Ground-state conditions on ⟨X⟩ for the transverse-field Ising ferromagnet on a planar tiling (4.6²; 6².8), J = (−1, −1, −0.5, −0.8), h = 1.5

Spins 1/2 with Pauli matrices X, Y, Z sit on an infinite planar tiling with the polygons (4.6²; 6².8) around its vertices. Its 2D cell has twelve sites (A1 to A4, B1 to B4, C1 to C4), and B1(0,−1) is B1 shifted by (0,−1) cells. Each cell's 18 bonds form four symmetry classes:
class 1, J₁ = −1: A1–B1, A1–B2, A2–B1(0,−1), A2–B4, A3–B3, A3–B4(−1,1), A4–B2(−1,0), A4–B3 (making octagons)
class 2, J₂ = −1: C1–C2, C1–C3, C2–C4, C3–C4 (making squares)
class 3, J₃ = −0.5: B1–B3, B2–B4 (making dimers)
class 4, J₄ = −0.8: A1–C1, A2–C2, A3–C4(0,1), A4–C3 (making dimers)
H = Σ J ZᵢZⱼ − h Σ Xᵢ counts each bond once, with h = 1.5. Bound x(B), the mean of ⟨X⟩ over the B sites, from both sides, for every periodic state that has the least energy per site, e.

Bounds and ranges are rounded outwards (lower ends down, upper ends up). Widths and percentages come from the printed numbers.

Let z₁, z₂, z₃, z₄ be the means of ⟨ZZ⟩ over each class and x(A), x(B), x(C) those of ⟨X⟩ over each letter's sites. Then e = −(2/3)z₁ − (1/3)z₂ − (1/12)z₃ − (4/15)z₄ − 0.5 x(A) − 0.5 x(B) − 0.5 x(C). A ground state is stationary, ⟨[H, O]⟩ = 0 for any local O. It is also stable, ⟨P†[H, P]⟩ ≥ 0, as no local operator P can lower its energy (Bratteli–Kishimoto–Robinson). Both conditions are linear in the state, so they survive averaging over symmetries.

Call B1 site 0 and its neighbours A1, A2(0,1), B3 sites 1 to 3. Then
  [H, Z₀]/2i = 1.5 Y₀
  [H, Y₀]/2i = −1.5 Z₀ + X₀Z₁ + X₀Z₂ + 0.5 X₀Z₃
For P = aZ₀ + ibY₀, stability reads a²(1.5 x(B)) + 2ab(1.5) + b²(1.5 x(B) + 2z₁ + 0.5 z₃) ≥ 0 for all real a and b. So x(B) > 0 and, since |⟨ZZ⟩| ≤ 1, the determinant gives 1.5 x(B)² + 2.5 x(B) ≥ 1.5. That alone proves x(B) ≥ 0.468.
Stationarity of Y₀Z₁, with equivalent strings merged, is
  x(B) + 1.5 ⟨Y₀Y₁⟩ − 1.5 z₁ + ⟨X₀Z₁Z₂⟩ + 0.5 ⟨X₀Z₁Z₃⟩ = 0.

Any state bounds e from above. These repeat a unit along the given cell vectors, perhaps with commuting or disjoint gates on top, so that interval arithmetic can evaluate them on the infinite lattice.
optimized unit | repeated by | e ≤
twelve unentangled spins | (1,0) (0,1) | −1.7674
twelve spins with 18 commuting gates exp(−iθSᶻSᶻ), one a bond, in local axes | (1,0) (0,1) | −1.7847
two 12-site clusters | (1,1) (1,−1) | −1.7832
two 12-site clusters joined by six 4-site gates | (1,0) (0,2) | −1.7870

The matrix ⟨P†Q⟩ over any list of operators is positive semidefinite in every state. A ground state averaged over symmetries keeps its energy, so entries can be equated under translations and 8 point operations, and many vanish or coincide by spin symmetries and time reversal. Optimizing over the remaining entries, or moments, is a semidefinite program, whose dual certificate is verified in interval arithmetic. Lists are centred on A1, B1 and C1, with 1 included, and reach is the sum of an operator's sites' distances from the centre, in bonds. This positivity uses X, Y, Z to reach 2 (30+30+27); H's own bond strings to reach 3 (9+9+9); other Pauli strings on bonds to reach 1 (24+24+24); products of spins two steps apart to reach 2 (81+81+72). Stability uses X, Y, Z to reach 2 (30+30+27); bond strings to reach 1 (27+27+27). The equations come from those short products O of two listed operators whose commutator needs no new moment. Each row minimizes and maximizes x(B), and also e where no trial energy is assumed.
row | constraints | moments | equations | x(B) | width, of the possible 2 | e | seconds for x(B)
1 | positivity, and e at most the unentangled state's | 996 | 0 | 0.397 to 0.889 | 25% | ≥ −1.8059 | 1
2 | positivity, and e at most the best trial state's | 996 | 0 | 0.486 to 0.834 | 17% | ≥ −1.8059 | 2
3 | positivity and stationarity, with no trial state | 996 | 45 | −0.960 to 0.960 | 96% | −1.8054 to 1.8054 | 1
4 | row 3, and stability for P on one site | 996 | 45 | 0.578 to 0.917 | 17% | −1.8054 to −1.5211 | 2
5 | row 3, and stability for sums of one-site operators | 1073 | 78 | 0.591 to 0.900 | 15% | −1.8039 to −1.6199 | 2
6 | row 5, with bond strings in those sums | 1297 | 180 | 0.632 to 0.890 | 13% | −1.8033 to −1.6973 | 4
7 | row 6 without stationarity | 1297 | 0 | 0.627 to 0.900 | 14% | −1.8053 to −1.6890 | 3
8 | row 6, and e at most the best trial state's | 1297 | 180 | 0.632 to 0.744 | 5.6% | ≥ −1.8033 | 4
9 | row 8 with longer lists | 3510 | 254 | 0.637 to 0.704 | 3.4% | ≥ −1.7954 | 40

Row 9 takes X, Y, Z to reach 3 (57+60+48); other Pauli strings on bonds to reach 3 (72+72+72); three-spin products to reach 2 (81+81+81) for positivity. The trial energy alone (row 2) leaves a window of 0.348, stability and stationarity alone (row 6) leave 0.258, and together (row 8) they leave 0.112. With no wavefunction at all, the conditions prove e ≤ −1.6973, which is weaker than even the unentangled state.

The rows' certificates aren't printed. Row 9 gives the best lower bound on e, and a trial state the best upper one. So −1.7954 ≤ e ≤ −1.7870, which is 0.0196 to 0.0280 below the unentangled state's −1.7674. Quantum Monte Carlo on 768 sites at temperature 1/10 gives an uncertified −1.7881 ± 0.0004.
The result is 0.637 ≤ x(B) ≤ 0.704, from row 9. The unentangled state has 0.585, which is ruled out, and the best trial state has 0.639. Row 8 also bounds other symmetry-averaged means:
mean | proved range
z₁ | 0.518 to 0.648
z₂ | 0.545 to 0.681
z₃ | 0.395 to 0.605
ZZ on A1–C2 (2 steps apart) | 0.433 to 0.638
ZZ on A1–B3 (2 steps apart) | 0.361 to 0.607
ZZ on A1–C4 (3 steps apart) | 0.386 to 0.645

At other fields, row 6 needs no trial state to give:
h | x(B) | e | width of e's range, relative to its lower end
0.5 | 0.201 to 0.725 | −1.3968 to −0.8114 | 42%
1 | 0.409 to 0.825 | −1.5428 to −1.2486 | 19%
2 | 0.844 to 0.931 | −2.1828 to −2.1565 | 1.2%
2.5 | 0.938 to 0.955 | −2.6343 to −2.6275 | 0.26%
3.5 | 0.975 to 0.977 | −3.5920 to −3.5909 | 0.031%